Density-matrix bounds for HNCHNC as C1–N1–H1 bends, (8e, 7o)

The model geometry is planar Cs, with these bond lengths in Å: C1–N1 1.26; C1–N2 1.39; C2–N2 1.18; N1–H1 1.02; C1–H2 1.10. Angles: C1–N2–C2 180°, N2–C1–N1 127°, H2–C1–N1 121°, H1–N1–C1 112°. Dihedral: N2–C1–N1–H1 0°. From there the angle C1–N1–H1 is set to θ = 90°, 105°, 120°, 135°, 150°, 165° and 180°, the two arms turning rigidly in the molecular plane. At each point H is the Coulomb Hamiltonian of 8 electrons in the 7 natural orbitals of a ¹A′ CASSCF/cc-pVDZ solution, with 10 inner orbitals (10 a′) kept full. This finite model is defined by its integrals in double precision, and its lower bounds say nothing about the continuum.

Orbitals at 105° (Cs labels; main atomic weights):
1 (a′): on C2; C2 2s 67%, C2 2p 29%
2 (a″): π(C1–N2, C2–N2); N2 2p 63%, C2 2p 24%
3 (a′): in-plane π(C2–N2); N2 2p 67%, C2 2p 32%
4 (a″): π(C1–N1); N1 2p 52%, C1 2p 36%
5 (a″): π*(C1–N1); N1 2p 42%, C1 2p 42%
6 (a′): in-plane π*(C2–N2); C2 2p 66%, N2 2p 31%
7 (a″): π*(C1–N2, C2–N2); C2 2p 53%, N2 2p 32%

E(θ) is H's lowest singlet eigenvalue, in millihartree (mEh) from −185.750 hartree. The correlation energy will mean its depth below the restricted Hartree–Fock solution of H that is reached from Φ, the closed-shell determinant of these orbitals with most weight in that state. How do the lower bounds hold up along this path, and do MP2 or coupled cluster fall below them?

Energy bounds are rounded outwards (lower ones down, upper ones up), and MP2, CCSD and CCSD(T) energies towards E. The bounds' gaps, and the percentages that follow, come from the printed numbers.

⟨H⟩ is linear in the one- and two-electron density matrices (the moments), so its minimum under conditions that every state obeys is a lower bound, here certified in interval arithmetic. The minimizing moments are called the optimum. With annihilators a, occupations n = a†a and their total N, ⟨B†B⟩ ≥ 0 for any linear combination B of monomials aa (D), a†a† (Q) or a†a (G). For aaa (T1) or a†aa (T2), the three-electron terms cancel in ⟨B†B + BB†⟩ ≥ 0. The moments are spin-invariant, and obey the sum rules ⟨X(N − 8)⟩ = ⟨XS_z⟩ = 0 for X = 1 or a†a.

Full CI gives the trial state Ψ (¹A′), which is numerically exact, so the gaps below are the lower bounds' own slack.
θ | natural occupations | weight of Φ | correlation energy | E ≤
90° | 1.98 1.95 1.95 1.91 0.09 0.06 0.05 | 0.90 | 108 | −93.594
105° | 1.98 1.95 1.95 1.91 0.09 0.06 0.05 | 0.90 | 109 | −109.720
120° | 1.98 1.95 1.95 1.91 0.09 0.06 0.05 | 0.90 | 109 | −109.051
135° | 1.99 1.95 1.95 1.91 0.09 0.06 0.05 | 0.90 | 110 | −97.511
150° | 1.99 1.95 1.95 1.91 0.09 0.06 0.05 | 0.90 | 110 | −81.133
165° | 1.99 1.95 1.95 1.91 0.09 0.06 0.05 | 0.90 | 110 | −66.351
180° | 1.99 1.95 1.95 1.91 0.09 0.06 0.05 | 0.90 | 110 | −59.058

Lower bounds, with each gap as a share of the correlation energy:
θ | DQ | DQG | DQG+T1 | DQG+T1+T2
90° | −453 (333%) | −101.45 (7.3%) | −96.65 (2.8%) | −94.193 (0.55%)
105° | −470 (331%) | −117.60 (7.2%) | −112.80 (2.8%) | −110.328 (0.56%)
120° | −471 (332%) | −116.96 (7.3%) | −112.15 (2.8%) | −109.665 (0.56%)
135° | −461 (330%) | −105.45 (7.2%) | −100.63 (2.8%) | −98.130 (0.56%)
150° | −445 (331%) | −89.10 (7.2%) | −84.27 (2.9%) | −81.756 (0.57%)
165° | −431 (331%) | −74.34 (7.3%) | −69.49 (2.9%) | −66.977 (0.57%)
180° | −425 (333%) | −67.07 (7.3%) | −62.20 (2.9%) | −59.686 (0.57%)
mean seconds | 0.09 | 0.2 | 0.3 | 2.5

Next is the DQG optimum, uncertified. An eigenvalue is the least value of a condition's mean square over B with coefficients of norm 1 (– if above −10⁻⁵).
θ | DQG gap | largest difference from Ψ's occupations | T1 eigenvalue | T2 eigenvalue | gap closed by T1
90° | 7.856 | 0.015 | −0.011 | −0.018 | 61%
105° | 7.88 | 0.015 | −0.011 | −0.018 | 61%
120° | 7.909 | 0.015 | −0.011 | −0.018 | 61%
135° | 7.939 | 0.015 | −0.011 | −0.018 | 61%
150° | 7.967 | 0.015 | −0.011 | −0.018 | 61%
165° | 7.989 | 0.015 | −0.011 | −0.018 | 61%
180° | 8.012 | 0.015 | −0.011 | −0.018 | 61%

At 105°, Ψ has the leading weights |2222000⟩ 0.903, |2220200⟩ 0.034, |2112011⟩ 0.014 (digits are occupations of that point's natural orbitals, in order). The DQG optimum violates T1, for example on orbitals 1 [on C2], 5 [π*(C1–N1)], 6 [in-plane π*(C2–N2)] and 7 [π*(C1–N2, C2–N2)]. Take B₁ = a₇↑a₆↑a₁↓ and B₂ = a₆↑a₅↑a₁↓ (braces are anticommutators).
rounded mean of | Ψ | DQG
{B₁†, B₁} = n₁↓n₆↑n₇↑ + (1−n₁↓)(1−n₆↑)(1−n₇↑) = 1 − n₁↓ − n₆↑ − n₇↑ + n₁↓n₆↑ + n₁↓n₇↑ + n₆↑n₇↑ | 0.0048 | 0.0029
{B₂†, B₂} = n₁↓n₅↑n₆↑ + (1−n₁↓)(1−n₅↑)(1−n₆↑) | 0.0045 | 0.0002
{B₁†, B₂} = −[n₁↓n₆↑ − (1−n₁↓)(1−n₆↑)]a†₇↑a₅↑ = (1 − n₁↓ − n₆↑)a†₇↑a₅↑ | 0.0004 | 0.0054
In the last column the cross term's size exceeds the Cauchy–Schwarz limit √(0.0029×0.0002) = 0.0008. For B = B₁ − B₂, ⟨B†B + BB†⟩ = 0.0029 + 0.0002 − 2×0.0054 = −0.0077, against 0.0085 in Ψ. Alone, this 2×2 block gives E ≥ −117.48, closing 1.5% of the gap.

That optimum also violates T2, for example on orbitals 4 [π(C1–N1)], 5 [π*(C1–N1)], 6 [in-plane π*(C2–N2)] and 7 [π*(C1–N2, C2–N2)]. Take B₁ = a†₆↑a₇↑a₄↑ and B₂ = a†₆↑a₅↑a₄↑.
rounded mean of | Ψ | DQG
{B₁†, B₁} = n₄↑(1−n₆↑)n₇↑ + (1−n₄↑)n₆↑(1−n₇↑) = n₆↑ − n₄↑n₆↑ + n₄↑n₇↑ − n₆↑n₇↑ | 0.0171 | 0.0088
{B₂†, B₂} = n₄↑n₅↑(1−n₆↑) + (1−n₄↑)(1−n₅↑)n₆↑ | 0.0063 | 0.0061
{B₁†, B₂} = [n₄↑(1−n₆↑) − (1−n₄↑)n₆↑]a†₇↑a₅↑ = (n₄↑ − n₆↑)a†₇↑a₅↑ | 0.0071 | 0.0110
In the last column the cross term's size exceeds the Cauchy–Schwarz limit √(0.0088×0.0061) = 0.0073. For B = B₁ − B₂, ⟨B†B + BB†⟩ = 0.0088 + 0.0061 − 2×0.0110 = −0.0071, against 0.0092 in Ψ. Alone, this 2×2 block gives E ≥ −117.48, closing 1.5% of the gap.

At 180°, where the DQG gap is largest in mEh, Ψ has the leading weights |2222000⟩ 0.901, |2220200⟩ 0.037, |2112011⟩ 0.014. The DQG optimum violates T2, for example on orbitals 4 [π(C1–N1)], 5 [π*(C1–N1)], 6 [in-plane π*(C2–N2)] and 7 [π*(C2–N2)]. Take B₁ = a†₆↑a₇↑a₄↑ and B₂ = a†₆↑a₅↑a₄↑.
rounded mean of | Ψ | DQG
{B₁†, B₁} = n₄↑(1−n₆↑)n₇↑ + (1−n₄↑)n₆↑(1−n₇↑) = n₆↑ − n₄↑n₆↑ + n₄↑n₇↑ − n₆↑n₇↑ | 0.0177 | 0.0095
{B₂†, B₂} = n₄↑n₅↑(1−n₆↑) + (1−n₄↑)(1−n₅↑)n₆↑ | 0.0058 | 0.0056
{B₁†, B₂} = [n₄↑(1−n₆↑) − (1−n₄↑)n₆↑]a†₇↑a₅↑ = (n₄↑ − n₆↑)a†₇↑a₅↑ | −0.0070 | −0.0110
In the last column the cross term's size exceeds the Cauchy–Schwarz limit √(0.0095×0.0056) = 0.0073. For B = B₁ + B₂, ⟨B†B + BB†⟩ = 0.0095 + 0.0056 − 2×0.0110 = −0.0069, against 0.0095 in Ψ. Alone, this 2×2 block gives E ≥ −66.96, closing 1.4% of the gap.

That optimum also violates T1, for example on orbitals 1 [on C2], 5 [π*(C1–N1)], 6 [in-plane π*(C2–N2)] and 7 [π*(C2–N2)]. Take B₁ = a₇↑a₆↑a₁↓ and B₂ = a₆↑a₅↑a₁↓.
rounded mean of | Ψ | DQG
{B₁†, B₁} = n₁↓n₆↑n₇↑ + (1−n₁↓)(1−n₆↑)(1−n₇↑) = 1 − n₁↓ − n₆↑ − n₇↑ + n₁↓n₆↑ + n₁↓n₇↑ + n₆↑n₇↑ | 0.0048 | 0.0026
{B₂†, B₂} = n₁↓n₅↑n₆↑ + (1−n₁↓)(1−n₅↑)(1−n₆↑) | 0.0045 | 0.0007
{B₁†, B₂} = −[n₁↓n₆↑ − (1−n₁↓)(1−n₆↑)]a†₇↑a₅↑ = (1 − n₁↓ − n₆↑)a†₇↑a₅↑ | −0.0004 | −0.0053
In the last column the cross term's size exceeds the Cauchy–Schwarz limit √(0.0026×0.0007) = 0.0013. For B = B₁ + B₂, ⟨B†B + BB†⟩ = 0.0026 + 0.0007 − 2×0.0053 = −0.0073, against 0.0085 in Ψ. Alone, this 2×2 block gives E ≥ −66.97, closing 1.2% of the gap.

MP2, CCSD (iterated from the CISD amplitudes) and CCSD(T) are floating-point values for the same H, on the restricted Hartree–Fock solution that Φ relaxes to.
θ | HOMO–LUMO gap (hartree) | MP2 | CCSD | CCSD(T)
90° | 0.61 | −65.0 | −91.1 | −92.97
105° | 0.61 | −80.9 | −107.2 | −109.10
120° | 0.61 | −80.1 | −106.5 | −108.43
135° | 0.60 | −68.4 | −95.0 | −96.89
150° | 0.60 | −51.9 | −78.6 | −80.51
165° | 0.60 | −37.1 | −63.9 | −65.73
180° | 0.60 | −29.8 | −56.6 | −58.43
All the values shown lie above the upper bounds, and so above E.

One point's lower bound and another's upper bound enclose E(180°) − E(105°), which the trial energies put at 50.662.
conditions | at least | at most | width over that
DQG | −67.07 − (−109.720) = 42.65 | −59.058 − (−117.60) = 58.542 | 31%
DQG+T1 | −62.20 − (−109.720) = 47.52 | −59.058 − (−112.80) = 53.742 | 12%
DQG+T1+T2 | −59.686 − (−109.720) = 50.034 | −59.058 − (−110.328) = 51.27 | 2.4%
DQG+T1+T2 proves that 105° is the lowest of these points in this orbital space, whereas DQG+T1 cannot rule out 120°.